A waveguide of width 4 with five bulges

x | 0 | 4 | 6 | 8 | 11 | 17 | 19 | 21 | 24 | 30 | 36
ceiling | 4 | 7 | 5 | 8 | 5 | 7 | 5 | 7 | 4 | 6 | 4
floor | 0 | 0 | 0 | 0 | 0 | 0 | 0 | 0 | 0 | 0 | 0

Two hard walls run straight between these heights, and level beyond them. Bound the eigenvalues λₙ of −∇² below the continuum.

Bounds are rounded outwards (lower ones down, upper ones up), and all levels with the potential V are rounded down. Gaps and percentages come from the printed numbers.

The continuum's edge is π²/16 = 0.6168503. A cross-section of width w costs at least V = π²/w², so the lowest level of −f″ + Vf is a lower bound. Trial states f(x) times the local transverse ground state instead see W = V + (π²(a² + ab + b²)/3 + (a − b)²/4)/w², where a and b are the floor's and ceiling's slopes. So every level of −f″ + Wf is an upper bound (Born–Huang).

x | w | a, b | Ww²
0 to 4 | 4 to 7 | 0, 3/4 | 19π²/16 + 9/64 = 11.86
4 to 6 | 7 to 5 | 0, −1 | 4π²/3 + 1/4 = 13.41
6 to 8 | 5 to 8 | 0, 3/2 | 7π²/4 + 9/16 = 17.83
8 to 11 | 8 to 5 | 0, −1 | 4π²/3 + 1/4 = 13.41
11 to 17 | 5 to 7 | 0, 1/3 | 28π²/27 + 1/36 = 10.26
17 to 19 | 7 to 5 | 0, −1 | 4π²/3 + 1/4 = 13.41
19 to 21 | 5 to 7 | 0, 1 | 4π²/3 + 1/4 = 13.41
21 to 24 | 7 to 4 | 0, −1 | 4π²/3 + 1/4 = 13.41
24 to 30 | 4 to 6 | 0, 1/3 | 28π²/27 + 1/36 = 10.26
30 to 36 | 6 to 4 | 0, −1/3 | 28π²/27 + 1/36 = 10.26

At the energy edge − κ², the solution that decays on the left starts with f′/f = κ. By Sturm, a level lies lower exactly if f has a node or ends with f′/f < −κ. In unit steps, integrate with each step's least V at κ = 0.61, and with its largest W at κ = 0.49. The integration carries unrounded values.

to x | w there | least V | f′/f | largest W | f′/f
1 | 19/4 | 0.437 | 0.503 | 0.741 | 0.567
2 | 11/2 | 0.326 | 0.391 | 0.526 | 0.460
3 | 25/4 | 0.253 | 0.287 | 0.392 | 0.326
4 | 7 | 0.201 | 0.188 | 0.304 | 0.188
5 | 6 | 0.201 | 0.121 | 0.372 | 0.155
6 | 5 | 0.274 | 0.134 | 0.536 | 0.267
7 | 13/2 | 0.234 | 0.108 | 0.713 | 0.460
8 | 8 | 0.154 | 0.013 | 0.422 | 0.347
9 | 7 | 0.154 | −0.079 | 0.274 | 0.177
10 | 6 | 0.201 | −0.133 | 0.372 | 0.147
11 | 5 | 0.274 | −0.120 | 0.536 | 0.262
12 | 16/3 | 0.347 | −0.024 | 0.411 | 0.234
13 | 17/3 | 0.307 | 0.038 | 0.361 | 0.177
14 | 6 | 0.274 | 0.065 | 0.320 | 0.100
15 | 19/3 | 0.246 | 0.062 | 0.285 | 0.005
16 | 20/3 | 0.222 | 0.037 | 0.256 | −0.120
17 | 7 | 0.201 | −0.007 | 0.231 | −0.313
18 | 6 | 0.201 | −0.051 | 0.372 | −0.462
19 | 5 | 0.274 | −0.023 | 0.536 | −0.553
20 | 6 | 0.274 | 0.006 | 0.536 | −0.845
21 | 7 | 0.201 | −0.038 | 0.372 | −5.5
22 | 6 | 0.201 | −0.085 | 0.372 | node
23 | 5 | 0.274 | −0.061 | 0.536 | –
24 | 4 | 0.395 | 0.087 | 0.838 | –
25 | 13/3 | 0.526 | 0.319 | 0.641 | –
26 | 14/3 | 0.453 | 0.396 | 0.547 | –
27 | 5 | 0.395 | 0.391 | 0.471 | –
28 | 16/3 | 0.347 | 0.356 | 0.411 | –
29 | 17/3 | 0.307 | 0.309 | 0.361 | –
30 | 6 | 0.274 | 0.259 | 0.320 | –
31 | 17/3 | 0.274 | 0.229 | 0.320 | –
32 | 16/3 | 0.307 | 0.237 | 0.361 | –
33 | 5 | 0.347 | 0.273 | 0.411 | –
34 | 14/3 | 0.395 | 0.330 | 0.471 | –
35 | 13/3 | 0.453 | 0.401 | 0.547 | –
36 | 4 | 0.526 | 0.482 | 0.641 | –

The first ends above −0.61 with no node, so no level is below 0.2447. The second has a node, so λ₁ ≤ 0.3768. These and finer steps give these levels, where with V only the first is a bound:

step | levels with V | with W
1 | 0.2487, 0.2836, 0.3651, 0.3876, 0.4490, 0.5490, 0.6016 | 0.3715, 0.4333, 0.4812, 0.5478, 0.6030
1/4 | 0.2734, 0.3094, 0.3838, 0.4100, 0.4723, 0.5720 | 0.3469, 0.4133, 0.4297, 0.5028, 0.5621, 0.61089
1/32 | 0.2811, 0.3178, 0.3893, 0.4178, 0.4801, 0.5786 | 0.3398, 0.4074, 0.4168, 0.4908, 0.5510, 0.6055

Cutting off a lead 1.5 widths down with a Robin wall of coefficient κ leaves a tail that costs at least its threshold minus κ². So λₙ is at least the smaller of that and the cut region's n-th level, which finite elements bound by Lehmann–Goerisch. The same functions, with tails that decay at the rate κ, give upper bounds. Binding is the edge minus the upper bound.

n | κ | lower | upper | binding/edge | gap/binding
1 | 0.5524 | 0.311557 | 0.311563 | 49.5% | 0.0020%
2 | 0.5108 | 0.355772 | 0.355783 | 42.3% | 0.0042%
3 | 0.4625 | 0.402889 | 0.402891 | 34.7% | 0.00093%
4 | 0.409 | 0.449512 | 0.449518 | 27.1% | 0.0036%
5 | 0.32 | 0.514408 | 0.514411 | 16.6% | 0.0029%
6 | 0.1526 | 0.593548 | 0.593552 | 3.78% | 0.017%

Neumann cuts at x = 0 and 36 leave level 7 at or above 0.6584, so exactly six levels lie below the edge. Of the binding energies of the first six, in steps of 1/32, V gives 110%, 115%, 106%, 119%, 133% and 164%, and W gives 91%, 80%, 93%, 75%, 64% and 49%.